Bottom of the lowest band, from local energies, in a base-centred orthorhombic lattice with space group Cmce

A particle in the infinite continuum has H = −∇² + V, where

V = 1.5 C₁ + 0.8 C₂
C₁ = cos x cos y cos z
C₂ = cos x sin y sin 2z

The coordinates are the phases bᵢ·r of the conventional cell's reciprocal basis, so ∇² = ∂x² + 1.5∂y² + 0.5∂z², with energies in units of ħ²b₁²/2m. Reciprocal vectors G = (h, j, l) have integer entries with h + j even, and |G|² = h² + 1.5j² + 0.5l². Bound the least energy E₀, which is measured from V's mean.

Bounds are rounded outwards (lower ones down, upper ones up). Percentages come from the printed numbers.

Term by term V ≥ −(1.5×1 + 0.8×1) = −2.3, and subdividing the cell proves V ≥ v = −1.51. To improve on E₀ ≥ −1.51, write H = (∇ + ∇S)†·(∇ + ∇S) + ε, with S real and periodic. Here ε = V + ∇²S − |∇S|² is the local energy of exp(−S). The first term is nonnegative and annihilates exp(−S), so min ε ≤ E₀ ≤ max ε (Barta).

Build S from C₁ and C₂. Each symmetrized wave C below has −∇²C = tC, so its coefficient in ∇Cᵢ·∇Cⱼ is that in CᵢCⱼ times (tᵢ + tⱼ − t)/2.

wave | t | size at most
C₁ | 3 | 1
C₂ | 4.5 | 1
C₃ = cos 2z | 2 | 1
C₄ = cos 2x | 4 | 1
C₅ = cos 2x cos 2z | 6 | 1
C₆ = cos 2y | 6 | 1
C₇ = sin 2y sin z | 6.5 | 1
C₈ = cos 2y cos 2z | 8 | 1
C₉ = cos 4z | 8 | 1
C₁₀ = cos 2x cos 2y | 10 | 1
C₁₁ = cos 2x sin 2y sin z | 10.5 | 1
C₁₂ = sin 2y sin 3z | 10.5 | 1
C₁₃ = cos 2x cos 2y cos 2z | 12 | 1
C₁₄ = cos 2x cos 4z | 12 | 1
C₁₅ = cos 2y cos 4z | 14 | 1
C₁₆ = cos 2x sin 2y sin 3z | 14.5 | 1
C₁₇ = cos 2x cos 2y cos 4z | 18 | 1

C₁² = 1/8 + (1/8) C₃ + (1/8) C₄ + (1/8) C₅ + (1/8) C₆ + (1/8) C₈ + (1/8) C₁₀ + (1/8) C₁₃, so |∇C₁|² = 3/8 + (1/4) C₃ + (1/8) C₄ − (1/8) C₈ − (1/4) C₁₀ − (3/8) C₁₃
C₁C₂ = (1/8) C₇ + (1/8) C₁₁ + (1/8) C₁₂ + (1/8) C₁₆, so ∇C₁·∇C₂ = (1/16) C₇ − (3/16) C₁₁ − (3/16) C₁₂ − (7/16) C₁₆
C₂² = 1/8 + (1/8) C₄ − (1/8) C₆ − (1/8) C₉ − (1/8) C₁₀ − (1/8) C₁₄ + (1/8) C₁₅ + (1/8) C₁₇, so |∇C₂|² = 9/16 + (5/16) C₄ − (3/16) C₆ − (1/16) C₉ + (1/16) C₁₀ + (3/16) C₁₄ − (5/16) C₁₅ − (9/16) C₁₇

For S = s₁C₁ + s₂C₂, ε has mean −0.375 s₁² − 0.5625 s₂², and its terms include C₁ times 1.5 − 3 s₁ and C₂ times 0.8 − 4.5 s₂.

The coefficients 0.5 and 8/45 would make ∇²S cancel V. Tuned for a term-by-term estimate, S = 0.5 C₁ + 0.18 C₂ gives
ε = −0.111975 − 0.01 C₂ − 0.0625 C₃ − 0.041375 C₄ + 0.006075 C₆ − 0.01125 C₇ + 0.03125 C₈ + 0.002025 C₉ + 0.060475 C₁₀ + 0.03375 C₁₁ + 0.03375 C₁₂ + 0.09375 C₁₃ − 0.006075 C₁₄ + 0.010125 C₁₅ + 0.07875 C₁₆ + 0.018225 C₁₇.
The waves add up to at most 0.4994 in size, so E₀ ≥ −0.612.

Tuned for the true minimum, S = 0.42 C₁ + 0.15 C₂ gives
ε = −0.07880625 + 0.24 C₁ + 0.125 C₂ − 0.0441 C₃ − 0.02908125 C₄ + 0.00421875 C₆ − 0.007875 C₇ + 0.02205 C₈ + 0.00140625 C₉ + 0.04269375 C₁₀ + 0.023625 C₁₁ + 0.023625 C₁₂ + 0.06615 C₁₃ − 0.00421875 C₁₄ + 0.00703125 C₁₅ + 0.055125 C₁₆ + 0.01265625 C₁₇.
At (0, π/2, 0), ε ≈ −0.310, and subdivision proves −0.360 ≤ ε ≤ 0.25 everywhere.

Since min ε is concave in S, it can be maximized numerically, and then proved by subdivision. The listed waves join S in order of their terms' sizes in the last ε above. The shortfall is measured from the upper end of −0.11316 ≤ E₀ ≤ −0.11315, which Ritz's method and a Schur complement give in 588 fully symmetric functions (the ground state is positive, so it has that symmetry).

waves in S | rounded coefficients of C₁, C₂ | E₀ ≥ | relative shortfall | time
C₁ and C₂ | 0.42, 0.15 | −0.359 | 217% | 74 ms
+ C₁₃, C₁₆ | 0.48, 0.17 | −0.236 | 109% | 0.3 s
+ C₃, C₄, C₁₀ | 0.48, 0.17 | −0.171 | 51% | 0.9 s
+ C₇, C₈, C₁₁, C₁₂, C₁₇ | 0.49, 0.18 | −0.146 | 29% | 0.6 s
+ C₅, C₆, C₉, C₁₄, C₁₅ | 0.49, 0.18 | −0.138 | 22% | 0.6 s
+ 17 more from the previous row's ε | 0.50, 0.18 | −0.1162 | 2.7% | 1.1 s

Add one wave to C₁ and C₂ and optimize again, for six of the 15 others. C₃ with a rounded coefficient of −0.040 gives E₀ ≥ −0.286 (removing 30% of the shortfall), C₄ with −0.015 gives −0.300 (24%), C₁₀ with 0.010 gives −0.285 (30%) and C₁₃ with 0.013 gives −0.281 (32%). C₁₁ and C₁₆ each remove little or nothing.

Second-order perturbation theory gives −1.5²×(1/8)/3 − 0.8²×(1/8)/4.5 ≈ −0.11153, which is provably too high, by about 1.4% of |E₀|.